Ground state of 26 particles with the Yukawa repulsion exp(−4r)/r in a hard-walled ball

26 identical classical particles are confined to the ball ρ ≤ 1 in 3 dimensions. Each of the 325 pairs adds v = exp(−4r)/r, with r the straight-line distance. Enclose the lowest energy E₀ over all configurations.

Bounds, including the cost of any other n, are rounded outwards (lower ones down, upper ones up). Gaps come from the printed bounds, and shares of the gap are rounded so that they add up.

The tangent in r² at r = 1.44 gives v ≥ 0.0095846 − 0.003567r² (rounded outwards). All points lie in a ball of squared radius 1, so Σ_pairs r² ≤ 676, and E₀ ≥ 0.70.

The best of 600 numerical descents (point group Cs), with its particles grouped by ρ, and with distances and energies from the unrounded positions:
particles | ρ | nearest r | Σv within
1 | 0.0003 | 1 | 0
25 | 1 | 0.68 to 0.75 | 5.30
Pairs between rows add 0.46. The total, verified and rounded up, gives E₀ ≤ 5.76.

Let K(x, x′) = Σ_m K_m(ρ, ρ′) P_m(cos γ), with Legendre polynomials of the angle γ at the centre. If each K_m is a positive semidefinite form in a few functions of ρ, then Σ_ij K, with i = j included, is a sum of squares. Subtracting it and sharing the one-body terms among the pairs gives E₀ ≥ 325 min [v − 2K(x, x′) + W(x) + W(x′)] with W = −K(x, x)/25. With functions adapted to the trial configuration above, a semidefinite program picks K at sampled positions, and the minimum is then bounded rigorously on small cells that cover all positions. Its dual, the relaxed optimum, is a pair distribution that no configuration need have. The table gives its (uncertified) particle count and mean ρ in zones cut midway between the rows above. Gaps are relative to 26a|v′(a)| = 8.66, with a = 0.698 the median nearest distance.
functions for m = 0, 1, … | relaxed optimum | lower bound | gap | seconds
3 1 1 1 | 0.01 at 0.25, 25.99 at 1 | 3.17 | 30% | 5.0
4 2 2 1 1 1 | 1 at ≈0, 25 at 1 | 5.11 | 7.5% | 6.3
5 3 2 2 2 1 1 1 | 1 at ≈0, 25 at 1 | 5.63 | 1.5% | 6.2
5 4 3 3 2 2 1 1 1 1 1 | 1 at ≈0, 25 at 1 | 5.63 | 1.5% | 8.1
6 5 4 4 3 3 3 2 2 1 1 1 1 | 1 at ≈0, 25 at 1 | 5.65 | 1.3% | 6.1

A harmonic costs nothing on a thin shell where its own sum vanishes. On the trial's largest row, the unrounded angles give Σ_ij P_m(cos γ) = 5×10⁻⁵, 0.01, 0.08, 0.07, 0.37, 0.58, 1.34, 36.19, 120.76, 24.87, 8.92, 4.42 for m = 1 to 12. Of the best kernel's gap of 0.11 (with shares from unrounded values), 25% is the trial's Σ_ij K, led by m = 5 (7%), m = 6 (5%), m = 3 (4%) and m = 7 (3%). Passing from sampled positions to whole cells loses 5%, and the rest is pairs above the minimum.

The number n of particles with ρ < 0.5 is 1 in the trial and 1 in the best kernel's relaxed optimum. Once n is fixed, pairs with two, one or no particles there can have separate minima. For n = 1 a new kernel gives 25 × 0.01346 + 300 × 0.01772 ≥ 5.65. One more kernel is made for n = 0 and one for n = 2 to 26 together (17 s in all), and each n takes the best bound from any kernel, the earlier ones included:
n | E, at least
0 | 5.86
1 | 5.65
2 | 5.82
3 | 6.06
4 to 26 | 6.30
Every ground state thus has n = 1, and any other n costs at least 0.06 more. In all, 5.65 ≤ E₀ ≤ 5.76, a gap of 1.3% against the tangent's 58%.